Weighted Anderson clusters for the spin-(½, 3/2) Heisenberg comb on a J₁–J₂ backbone

Each cell n ∈ ℤ has spins aₙ and bₙ of lengths ½ and 3/2 (ħ = 1), and

H = Σₙ [aₙ·aₙ₊₁ + aₙ·bₙ + 0.5 aₙ·aₙ₊₂].

Bound the ground-state energy per cell, e, by sharing each coupling among its copies in a finite cluster, equally and then optimally.

Gaps come from the printed, rounded bounds.

If the translates of K add up to H, then e is at least K's lowest level. All bounds are verified and rounded outwards. On the consecutive sites a₁, b₁, a₂, b₂, a₃ (written a₁…a₃), equal shares give

K = (1/2) (a₁·a₂ + a₂·a₃ + a₁·b₁ + a₂·b₂ + a₁·a₃).

The sectors of K begin at −1.406 for total spin ½ (6 multiplets), −1.433 for 3/2 (8), −1.440 for 5/2 (7), −0.510 for 7/2 (4) and 1.125 for 9/2 (1). So e ≥ −1.440.

The lowest multiplet has ⟨a₁·a₂⟩ = 0.03 and ⟨a₂·a₃⟩ = −0.28. To first order, moving part of a positive coupling to a copy with a higher mean raises the level. Optimizing and rounding gives

K = 0.6 a₁·a₂ + 0.4 a₂·a₃ + 0.6 a₁·b₁ + 0.4 a₂·b₂ + 0.5 a₁·a₃.

The sectors of K begin at −1.418 for total spin ½, −1.429 for 3/2, −1.413 for 5/2, −0.669 for 7/2 and 1.125 for 9/2. So e ≥ −1.429.

Matrix-product states of bond dimension χ give e ≤ −1.341 (χ = 2), −1.359 (χ = 4), −1.368 (χ = 8), −1.371 (χ = 16) and −1.373 (χ = 32 to 48). For 6 of the 9 clusters tried, picked by their results, the table has the lower bound with equal shares, that level's total spin, and the bound with optimized shares. A gap is the distance to −1.373 as a fraction of |e| ≈ 1.373.

cluster | spins | states | equal shares | total spin | gap | optimized | gap | time
a₁…a₃ | 5 | 128 | −1.440 | 5/2 | 4.9% | −1.429 | 4.1% | 0.02 s
a₁…b₃ | 6 | 512 | −1.426 | 0 | 3.9% | −1.426 | 3.9% | 0.02 s
a₁…a₄ | 7 | 1024 | −1.440 | 3/2 | 4.9% | −1.403 | 2.2% | 0.3 s
a₁…b₄ | 8 | 4096 | −1.422 | 0 | 3.6% | −1.396 | 1.7% | 0.4 s
a₁…a₅ | 9 | 8192 | −1.410 | 3/2 | 2.7% | −1.388 | 1.1% | 1 s
b₁…b₅ | 9 | 16384 | −1.422 | 3/2 | 3.6% | −1.396 | 1.7% | 2 s

So −1.388 ≤ e ≤ −1.373. The lower bound comes from the row a₁…a₅, whose shares are listed below. Optimized, a₁…a₄ already beats the −1.410 of nine spins with equal shares. The cluster b₁…b₅, which cuts a₁·a₂, a₁·b₁, a₀·a₂, a₁·a₃ on the left and a₅·a₆, a₄·a₆, a₅·a₇ on the right, leaves an optimized gap of 0.023, which is 1.5 times the 0.015 of a₁…a₅, which cuts a₀·a₁, a₋₁·a₁, a₀·a₂ on the left and a₅·a₆, a₅·b₅, a₄·a₆, a₅·a₇ on the right. On a₁…a₄ optimizing gains 0.037. With the rest kept equal, reweighting aₙ·aₙ₊₁ and aₙ·bₙ alone recovers 99.6% of the unrounded gain; aₙ·aₙ₊₂ alone, 6% (separate gains need not add up).

On a₁…a₅, the rounded shares below, listed from left to right, prove e ≥ −1.388. At the optimum, some state of the lowest level gives all copies of a term one mean. The means are uncertified.

term | copies' means at equal shares | new shares | common mean at the optimum | trial state
aₙ·aₙ₊₁ | −0.17, −0.11, −0.04, −0.31 | 0.19, 0.37, 0.34, 0.1 | −0.146 | −0.160
aₙ·bₙ | −1.22, −1.20, −1.20, −1.14 | 0.07, 0.26, 0.48, 0.19 | −1.200 | −1.205
aₙ·aₙ₊₂ | −0.09, −0.16, −0.13 | 0.2, 0.18, 0.12 | −0.084 | −0.017

With coupling J on aₙ·aₙ₊₂, the cluster a₁…a₃ has these rounded best shares. The upper bounds use χ ≤ 16.

J | equal-share bound | shares of aₙ·aₙ₊₁ | aₙ·bₙ | e ≥ | e ≤
0.25 | −1.417 | 0.5, 0.5 | 0.2, 0.8 | −1.396 | −1.381
0.75 | −1.526 | 0.65, 0.35 | 0.85, 0.15 | −1.485 | −1.390
1 | −1.641 | 0.65, 0.35 | 1, 0 | −1.554 | −1.425
1.5 | −1.929 | 0.6, 0.4 | 1, 0 | −1.742 | −1.538